Glauber dynamics of the Blume–Capel model on the rectangular lattice

Every site of the rectangular lattice (each site has 2 horizontal bonds and 2 vertical bonds) has a spin +, 0 or −. A configuration's weight has a factor 10/9 per horizontal bond that is ++ or −− (its inverse if +−), 2/5 per vertical bond that is ++ or −− (its inverse if +−) and 1/2 per nonzero spin. At rate 1 each site is redrawn given the rest. Bound the generator's least nonzero decay rate Δ, for all large periodic systems whose sides are multiples of 6 cells.

All bounds and ranges are rounded outwards (lower limits down, upper ones up). The percentage width comes from the printed bounds.

Dobrushin's bound. A one-site difference between two coupled copies heals at rate 1. It spreads to a neighbour no faster than its influence, the total variation by which it changes that neighbour's law. So Δ ≥ 1 − Σ influence. Throughout, outside neighbours are treated as independent, even if shared or adjacent, which only adds cases. A site's law, as one neighbour (the partner) changes, with one row for each value of its odds, up to symmetry:
other neighbours | odds +:0:− without the partner | odds if the partner is +, 0, − | influence (decimals rounded up)
horizontal bond:
horizontal 0, vertical +− | 1:2:1 | 100:180:81, 1:2:1, 81:180:100 | 1/19
horizontal 0, vertical +0 | 4:20:25 | 16:72:81, 4:20:25, 81:450:625 | 0.0614
horizontal 0, vertical ++ | 16:200:625 | 64:720:2025, 16:200:625, 324:4500:15625 | 0.0432
horizontal +, vertical −− | 15625:4500:324 | 390625:101250:6561, 15625:4500:324, 625:200:16 | 0.0406
horizontal +, vertical 0− | 625:450:81 | 62500:40500:6561, 625:450:81, 25:20:4 | 0.0603
horizontal +, vertical +− | 100:180:81 | 10000:16200:6561, 100:180:81, 1:2:1 | 0.0553
horizontal +, vertical +0 | 16:72:81 | 1600:6480:6561, 16:72:81, 4:20:25 | 0.0621
horizontal +, vertical ++ | 64:720:2025 | 256:2592:6561, 64:720:2025, 16:200:625 | 0.0459
vertical bond:
horizontal +−, vertical 0 | 1:2:1 | 4:20:25, 1:2:1, 25:20:4 | 3/7
horizontal +−, vertical + | 4:20:25 | 16:200:625, 4:20:25, 1:2:1 | 1659/3364
horizontal +0, vertical − | 625:450:81 | 100:180:81, 625:450:81, 15625:4500:324 | 0.4871
horizontal +0, vertical 0 | 100:180:81 | 16:72:81, 100:180:81, 625:450:81 | 0.4460
horizontal +0, vertical + | 16:72:81 | 64:720:2025, 16:72:81, 100:180:81 | 0.4966
horizontal ++, vertical − | 62500:40500:6561 | 10000:16200:6561, 62500:40500:6561, 390625:101250:6561 | 0.4785
horizontal ++, vertical 0 | 10000:16200:6561 | 1600:6480:6561, 10000:16200:6561, 62500:40500:6561 | 0.4612
horizontal ++, vertical + | 1600:6480:6561 | 256:2592:6561, 1600:6480:6561, 10000:16200:6561 | 0.4971
With the largest influences rounded up, 1 − (2·0.0621 + 2·0.4971) is about −0.12, so it fails.

Pairs. Minus the generator is a sum H of projectors hₓ = 1 − (conditional average over site x), which commute unless adjacent, so H² ≥ H + Σ{h,h′} over bonds. Also {h,h′} ≥ −c(h + h′), with c the two sites' maximal correlation given the rest. The largest distinct values:
bond | their odds without each other | joint weights | c²
horizontal | 100:180:81, 100:180:81 | [[10000,16200,6561], [16200,29160,13122], [6561,13122,6561]] | 0.00275
horizontal | 100:180:81, 1:2:1 | [[10000,18000,8100], [16200,32400,16200], [6561,14580,8100]] | 0.00276
horizontal | 100:180:81, 81:180:100 | [[10000,20000,10000], [16200,36000,20000], [6561,16200,10000]] | 0.00276
horizontal | 1:2:1, 1:2:1 | [[100,180,81], [180,360,180], [81,180,100]] | 1/361
vertical | 100:180:81, 100:180:81 | [[10000,45000,50625], [45000,81000,36450], [50625,36450,6561]] | 0.183
vertical | 100:180:81, 1:2:1 | [[400,2000,2500], [1800,3600,1800], [2025,1620,324]] | 0.183
vertical | 100:180:81, 81:180:100 | [[1296,7200,10000], [5832,12960,7200], [6561,5832,1296]] | 0.182
vertical | 1:2:1, 1:2:1 | [[4,20,25], [20,40,20], [25,20,4]] | 9/49
So c ≤ 1/19 on horizontal bonds and 3/7 on vertical bonds. Then 1 − (2·1/19 + 2·3/7) gives Δ ≥ 5/133.

Clusters. A semidefinite program shares the products in H² among the connected sets of k sites, so that each set's Σb{h,h′} + Σah is ≥ 0 for every boundary. Then Δ ≥ 1 − Σa, summed over the sets that contain a site.
k | shapes | boundary cases | Δ ≥ (each a constant) | Δ ≥ (each a depends on the neighbours) | unknowns in the latter | seconds
2 | 2 | 240 | 0.0375 | 0.0981 | 90 | 0.5

Upper bound. Δ ≤ ⟨H²⟩/⟨H⟩ for any test function. Take Σεₓuₓ, with u = 1, 0, −1 on +, 0, − and ε changing sign across vertical bonds only. With dₓ = hₓuₓ, the ratio is 1 + 2Σ_bonds Re(ε*ε′)⟨dd′⟩/Σ_sites |ε|²⟨d²⟩. Each average lies between its extremes over all boundary conditions of a surrounding patch:
patch | ⟨d²⟩ | ⟨dd′⟩ horizontal | ⟨dd′⟩ vertical | Δ ≤
8 sites (0.7 s) | 0.324 to 0.419 | −0.0186 to −0.0111 | 0.118 to 0.156 | 0.384
10 sites (1 s) | 0.328 to 0.418 | −0.0185 to −0.0113 | 0.121 to 0.155 | 0.367
Per cell, the last is 1 + (−2·0.0113 − 2·0.121)/(0.418). So 0.0981 ≤ Δ ≤ 0.367, a width of 73% of the upper bound.